An electron in a hexagonal nanocrystal with 13 facets

In nm, the crystal is cut out by z ≥ −5, x + z ≤ 7 and x + 2z ≤ 12, with their images under rotations by 60° about z. Bound the lowest eigenvalue λ of the continuum −∇² with hard walls, and the confinement energy 38.1λ/m meV for an effective mass of m = 0.13 electron masses.

Bounds are rounded outwards (lower ones down, upper ones up). Gaps, percentages and energies in meV come from the printed bounds.

facet | copies | corners | area | distance from (0, 0, 0) | copies×area/distance
z = −5 | 1 | (−12, −4√3, −5), (0, −8√3, −5), (12, −4√3, −5), (12, 4√3, −5), (0, 8√3, −5), (−12, 4√3, −5) | 288√3 | 5 | 288√3/5
x + z = 7 | 6 | (12, −4√3, −5), (12, 4√3, −5), (2, 2√3/3, 5), (2, −2√3/3, 5) | 140√6/3 | 7√2/2 | 80√3
x + 2z = 12 | 6 | (2, −2√3/3, 5), (2, 2√3/3, 5), (0, 0, 6) | 2√15/3 | 12√5/5 | 5√3/3

The volume is 480√3 + 1960√3/3 + 16√3 = 3448√3/3, and a ball of that volume has a lower level (Faber–Krahn), so λ ≥ 0.1620. A trial state that is constant on scaled copies of the surface gives λ ≤ π²Σ(area/distance)/(3×volume) ≈ π²×241.22/(3×1990.7), at most 0.3987.

The section at height z has the area S = 98√3 − 28√3 z + 2√3 z² for −5 ≤ z ≤ 5 and 288√3 − 96√3 z + 8√3 z² for 5 ≤ z ≤ 6. By Faber–Krahn in the plane it costs at least V = (2.4048255…)²π/S, so the lowest level of −f″ + Vf is a lower bound. With each slab's least V, integrate −f″ + Vf = 0.206f downwards from f(6) = 0:

down to z | largest S | V ≥ | −f′/f
5.5 | 3.464 | 5.24 | 2.78
5 | 13.86 | 1.31 | 1.44
4.5 | 21.65 | 0.839 | 1.03
4 | 31.18 | 0.582 | 0.810
3.5 | 42.44 | 0.428 | 0.658
3 | 55.43 | 0.327 | 0.541
2.5 | 70.148 | 0.259 | 0.447
2 | 86.60 | 0.209 | 0.367
1.5 | 104.8 | 0.173 | 0.296
1 | 124.7 | 0.145 | 0.231
0.5 | 146.4 | 0.124 | 0.170
0 | 169.7 | 0.107 | 0.110
−0.5 | 194.9 | 0.0932 | 0.051
−1 | 221.7 | 0.0819 | −0.012
−1.5 | 250.3 | 0.0725 | −0.080
−2 | 280.6 | 0.0647 | −0.158
−2.5 | 312.6 | 0.0581 | −0.253
−3 | 346.4 | 0.0524 | −0.379
−3.5 | 381.9 | 0.0475 | −0.568
−4 | 419.2 | 0.0433 | −0.914
−4.5 | 458.1 | 0.0396 | −1.86
−5 | 498.8 | 0.0364 | −34

With no node, λ ≥ 0.206. Among states even under x → −x and y → −y, Liu's Crouzeix–Raviart bound (11561 faces) puts the first two levels above 0.222 and 0.437. Given the second, Lehmann–Goerisch turns each Ritz upper bound into a lower one, here with polynomials on 54 tetrahedra:

degree | functions | lower | upper | gap/upper | time
2 | 58 | 0.239 | 0.256 | 6.6% | 10 ms
3 | 210 | 0.24728 | 0.24806 | 0.31% | 30 ms
4 | 516 | 0.24765 | 0.24780 | 0.061% | 60 ms
6 | 1806 | 0.247730 | 0.247749 | 0.0077% | 0.4 s

With 0.247730 ≤ λ ≤ 0.247749, the energy is 72.6039 to 72.6096 meV, of which Faber–Krahn proves 65% and the slices 83%. The lowest level that is odd under x → −x lies in [0.41381, 0.41434], by the same method, so it is 48.66 to 48.83 meV higher.